The transverse-field Ising model on a polyhedron of 12 triangles and 6 quadrilaterals, at Γ = 3

With Pauli matrices on 14 sites, H = C − Γ Σ Xᵢ and C = Σ J ZᵢZⱼ over 30 bonds:
J = 2 on 2–4, 6–13, 13–14
J = 1 on 1–6, 1–12, 3–4, 3–6, 4–5, 4–10, 4–11, 6–9, 7–14, 8–9, 10–11, 11–12, 11–14, 12–13, 12–14
J = −1 on 1–2, 2–3, 2–11, 2–12, 5–6, 5–10, 6–7, 7–8, 8–10, 8–11, 8–14, 9–10
Bound the lowest energy E₀.

Bounds are rounded outwards (lower ones down, upper ones up), and the values g(b) are rounded down before they are summed. Errors come from the printed bounds.

C is least, −19, in 6 configurations, such as {1,2,3,9,11,13} down, which frustrates 2–12, 4–5, 4–10, 7–14, 8–11, 9–10, 12–14. So −19 − 14×3 = −61 ≤ E₀ ≤ −42, the energy with every X = 1. Give each site half of its bonds' energy, of size at most ½Σ|J|. Xᵢ anticommutes with that, so E₀ ≥ −5×√(3² + 1.5²) − 4×√(3² + 2.5²) − 4×√(3² + 3²) − √(3² + 3.5²) ≥ −53.972. That ignores frustration. Sharing out only 0.85C, and bounding the rest by C's minimum, E₀ ≥ −0.15×19 − 5×√(3² + 1.275²) − 4×√(3² + 2.125²) − 4×√(3² + 2.55²) − √(3² + 2.975²) ≥ −53.829.

No off-diagonal element is positive, so E₀ ≥ min Hψ/ψ over configurations, for any ψ > 0 (Barta). Take ψ = r^(C/2) with r = 0.864. If flipping site i raises C by 2bᵢ, then Hψ/ψ = Σ g(bᵢ) with g(b) = −b/2 − 3×0.864ᵇ, which is at least −4.579 at b = 7, −4.248 at 6, −3.945 at 5, −3.672 at 4, −3.435 at 3, −3.24 at 2, −3.092 at 1, −3 at 0, −2.973 at −1, −3.019 at −2, −3.152 at −3, −3.384 at −4, −3.731 at −5, −4.212 at −6, −4.847 at −7. The worst configuration at 9 of the 22 values of C:
C | configurations | down spins of the worst | Hψ/ψ
−19 | 6 | {1,2,3,9,11,13} | g(7) + g(5) + 2g(4) + 3g(3) + 2g(2) + 5g(1) ≥ −48.113
−17 | 36 | {1,2,3,5,8,9,10,11,13} | g(6) + 2g(5) + 2g(4) + 3g(3) + 3g(1) + g(0) + 2g(−1) ≥ −48.009
−15 | 114 | {1,2,3,5,7,9…13} | 3g(6) + 4g(3) + 3g(1) + g(0) + 3g(−1) ≥ −47.679
−5 | 1550 | {4,9} | 2g(6) + g(5) + g(3) + 4g(1) + g(0) + 2g(−1) + g(−3) + g(−4) + g(−5) ≥ −47.457
3 | 1858 | {4,8} | 2g(6) + g(3) + 3g(1) + 2g(−1) + g(−2) + 3g(−3) + g(−5) + g(−6) ≥ −47.571
9 | 686 | {1,2,3,8,9} | 3g(3) + g(2) + g(1) + g(0) + 2g(−1) + 2g(−3) + 2g(−5) + 2g(−6) ≥ −47.773
11 | 426 | {1,2,3,5,8,9} | 2g(3) + 2g(2) + g(1) + 3g(−1) + g(−3) + 3g(−5) + 2g(−6) ≥ −48.13
17 | 80 | {2,3,5,8,9} | g(3) + g(2) + g(0) + 4g(−1) + g(−3) + 4g(−5) + 2g(−6) ≥ −48.067
23 | 4 | {2,5,8,9} | g(0) + 3g(−1) + g(−2) + 3g(−3) + 4g(−5) + 2g(−6) ≥ −47.742
The other 13 values of C give at least −47.825, so Barta's bound is E₀ ≥ −48.13.

The eigenvector certifies −45.18622 ≤ E₀ ≤ −45.18621. It has mean X ≈ 0.92, and weight ≈ 0.0083 on the 6 minima of C. Optimized Barta and Rayleigh bounds, with sizes counted after symmetry, and errors from that upper end relative to the 3.18621 that it gains below −42:
  log ψ ∝ C (1 parameter): −48.115 (92%) and −45.102 (2.6%)
  a weight per bond (30 parameters, 0.3 s): −47.043 (58%) and −45.127 (1.9%)
  + ZᵢZⱼ at distance 2 (78 parameters, 8 s): −45.714 (17%) and −45.1834 (0.088%)
  + all ZᵢZⱼ (91 parameters, 4 s): −45.613 (13%) and −45.1844 (0.057%)
  + any function of each bᵢ (127 parameters, 15 s): −45.326 (4.4%) and −45.1858 (0.013%)
Minimizing ⟨H⟩ subject only to ⟨O†O⟩ ≥ 0 needs no enumeration. It gives −45.400 (6.7%; 287 moments) with O spanned by 1 and single Paulis and −45.400 (6.7%; 956 moments, 0.3 s) with bond ZZ too.

The two simple lower bounds at other fields, each retuned, with wC shared out among the sites and the rest bounded by C's minimum:
Γ | w | anticommutation ≥ | r | Barta ≥ | E₀ ≤
0.25 | 0.05 | −21.95 | 0.57 | −20.09 | −19.32
1 | 0.3 | −30.62 | 0.731 | −25.79 | −23.18
10 | 1 | −144.15 | 0.9525 | −142.13 | −140.96